Handy–Bessis bounds for a symmetric top in the potential 12 cos θ − cos³θ, with M = 3 and K = −2

A symmetric top, whose axis is at an angle θ to a field, has H = J² + V with V = 12 cos θ − cos³θ. Energies are in units of the rotational constant B, and leave out the constant (A − B)K². The angular momentum is M = 3 about the field and K = −2 about the axis, and J is not truncated. Bound the lowest level of this sector, E₀.

Bounds, including derived ones, are rounded outwards (lower ones down, upper ones up). Widths and widening factors come from the printed numbers, and keep two significant digits.

Let z = cos θ, with a prime for d/dz. The lowest state has no node, so μₜ = ∫zᵗ Gψ dz, with G = (1 − z)^(5/2) (1 + z)^(1/2), are the moments of a positive measure. For a test function Gh, (H − E)Gh = GR with
  R = (z² − 1)h″ + (8z + 4)h′ + (−z³ + 12z + 12 − E)h.
At E = E₀, ∫GRψ dz = 0. Taking h = zᵗ gives
  −μₜ₊₃ + 12μₜ₊₁ + [(t + 3)(t + 4) − E]μₜ + 4tμₜ₋₁ − t(t − 1)μₜ₋₂ = 0
With μ₀ = 1, in terms of E, μ₁ and μ₂,
  μ₃ = 12 − E + 12μ₁
  μ₄ = 4 + 20μ₁ − Eμ₁ + 12μ₂
  μ₅ = 142 − 12E + 152μ₁ + 30μ₂ − Eμ₂
  μ₆ = 552 − 54E + E² + 738μ₁ − 24Eμ₁ + 156μ₂

Their Hankel matrix must be positive, also when weighted by 1 − z². For instance,
  μ₂μ₄ − μ₃² = −144 + 24E − E² − 288μ₁ + 24Eμ₁ + 4μ₂ − 144μ₁² + 20μ₁μ₂ − Eμ₁μ₂ + 12μ₂² ≥ 0
Where that fails, some h has R > 0, which the integral above forbids at E₀. At E = 2.3,
  h = −z + 1.8
  h′ = −1
  h″ = 0
  R = z⁴ − 1.8z³ − 12z² + 3.9z + 13.46
R is positive for −1 < z < 1. As h > 0 too, the local energy E + R/h exceeds E, and E₀ > 2.3 (Barta).
At E = 5.236,
  h = −z³ + 3.6z² − 6z + 4.65
  h′ = −3z² + 7.2z − 6
  h″ = −6z + 7.2
  R = z⁶ − 3.6z⁵ − 6z⁴ + 1.786z³ + 5.1504z² + 2.016z + 0.2526
R is positive for −1 < z < 1, with minimum 0.0037 at z ≈ −0.826. Also h > 0, so E₀ > 5.236.
At E = 6.5,
  h = z − 0.2
  h′ = 1
  h″ = 0
  R = −z⁴ + 0.2z³ + 12z² + 11.1z + 2.9
R is positive for −1 < z < 1, with minimum 0.26 at z ≈ −0.488. Here h changes sign at z ≈ 0.200. Kept only where h < 0, so that hR < 0, the test function is a trial state of energy below E, so E₀ < 6.5.
At E = 5.253,
  h = z³ − 3.4z² + 5.9z − 4.48
  h′ = 3z² − 6.8z + 5.9
  h″ = 6z − 6.8
  R = −z⁶ + 3.4z⁵ + 6.1z⁴ + 0.427z³ − 1.3398z² + 0.0473z + 0.17344
R is positive for −1 < z < 1, with minimum 0.020 at z ≈ −0.476. Here h < 0, so the local energy E + R/h is below E, and E₀ < 5.253.
The table has the best bounds found as more moments are used, each with an exactly checked h. Diagonalization guides the search for E. The interval's width is relative to the first excitation energy in this sector, E₁ − E₀ ≈ 10.8.

moments up to | matrix size | E₀ | width | seconds
z⁴ | 3 | [2.5, 6.2] | 0.34 | 0.02
z⁶ | 4 | [5.2374, 5.250] | 0.0012 | 0.03
z⁸ | 5 | [5.24164, 5.2428] | 1.1×10⁻⁴ | 0.03
z¹⁰ | 6 | [5.2418883, 5.2418949] | 6.1×10⁻⁷ | 0.04
z¹² | 7 | [5.2418928, 5.2418930] | 1.9×10⁻⁸ | 0.05

With moments up to z⁶: leaving out the matrix weighted by 1 − z² widens the interval to [−98.4, 19.2], by a factor of 9300.

Perturbation theory about the free top multiplies its lowest state by 1 + h₁ + h₂ + …, with
  h₁ = (−523z − 8z² + 12z³)/360
  h₂ = (74335289z + 518026504z² + 13505904z³ − 23112900z⁴ − 300960z⁵ + 237600z⁶)/555984000
Its partial sums, of the terms as rounded, compare with the best bounds on E₀ as follows.

order | energy term | sum | (sum − nearer bound)/(E₁ − E₀)
0 and 1 | 187/30 ≈ 6.23333 | 6.23333 | 0.092
2 | ≈ −1.32866 | 4.90467 | −0.031
3 | ≈ 0.41759 | 5.32226 | 0.0074
4 | ≈ −0.07066 | 5.25160 | 9.0×10⁻⁴
5 | ≈ −0.03294 | 5.21866 | −0.0022
6 | ≈ 0.03513 | 5.25379 | 0.0011

Let E* be the lowest level for M = 4. With test functions (1 − z)³ (1 + z) h,
  R = (z² − 1)h″ + (10z + 4)h′ + (−z³ + 12z + 20 − E)h
  −μₜ₊₃ + 12μₜ₊₁ + [(t + 4)(t + 5) − E]μₜ + 4tμₜ₋₁ − t(t − 1)μₜ₋₂ = 0
  μ₃ = 20 − E + 12μ₁
  μ₄ = 4 + 30μ₁ − Eμ₁ + 12μ₂
  μ₅ = 238 − 12E + 152μ₁ + 42μ₂ − Eμ₂
At E = 14.498,
  h = −z³ + 4.7z² − 9.3z + 8.49
  h′ = −3z² + 9.4z − 9.3
  h″ = −6z + 9.4
  R = z⁶ − 4.7z⁵ − 2.7z⁴ + 6.408z³ + 5.6594z² + 1.3114z + 0.11198
R is positive for −1 < z < 1, with minimum 0.019 at z ≈ −0.164. Also h > 0, so E* > 14.498.
At E = 14.524,
  h = z³ − 4.6z² + 9.5z − 8.5
  h′ = 3z² − 9.2z + 9.5
  h″ = 6z − 9.2
  R = −z⁶ + 4.6z⁵ + 2.5z⁴ − 5.224z³ − 0.3896z² + 2.222z + 0.654
R is positive for −1 < z < 1, with minimum 0.050 at z ≈ −0.404. Here h < 0, so the local energy E + R/h is below E, and E* < 14.524.
Moments up to z¹² put E* in [14.5039698, 14.5039700], and E* − E₀ in [9.2620768, 9.2620772].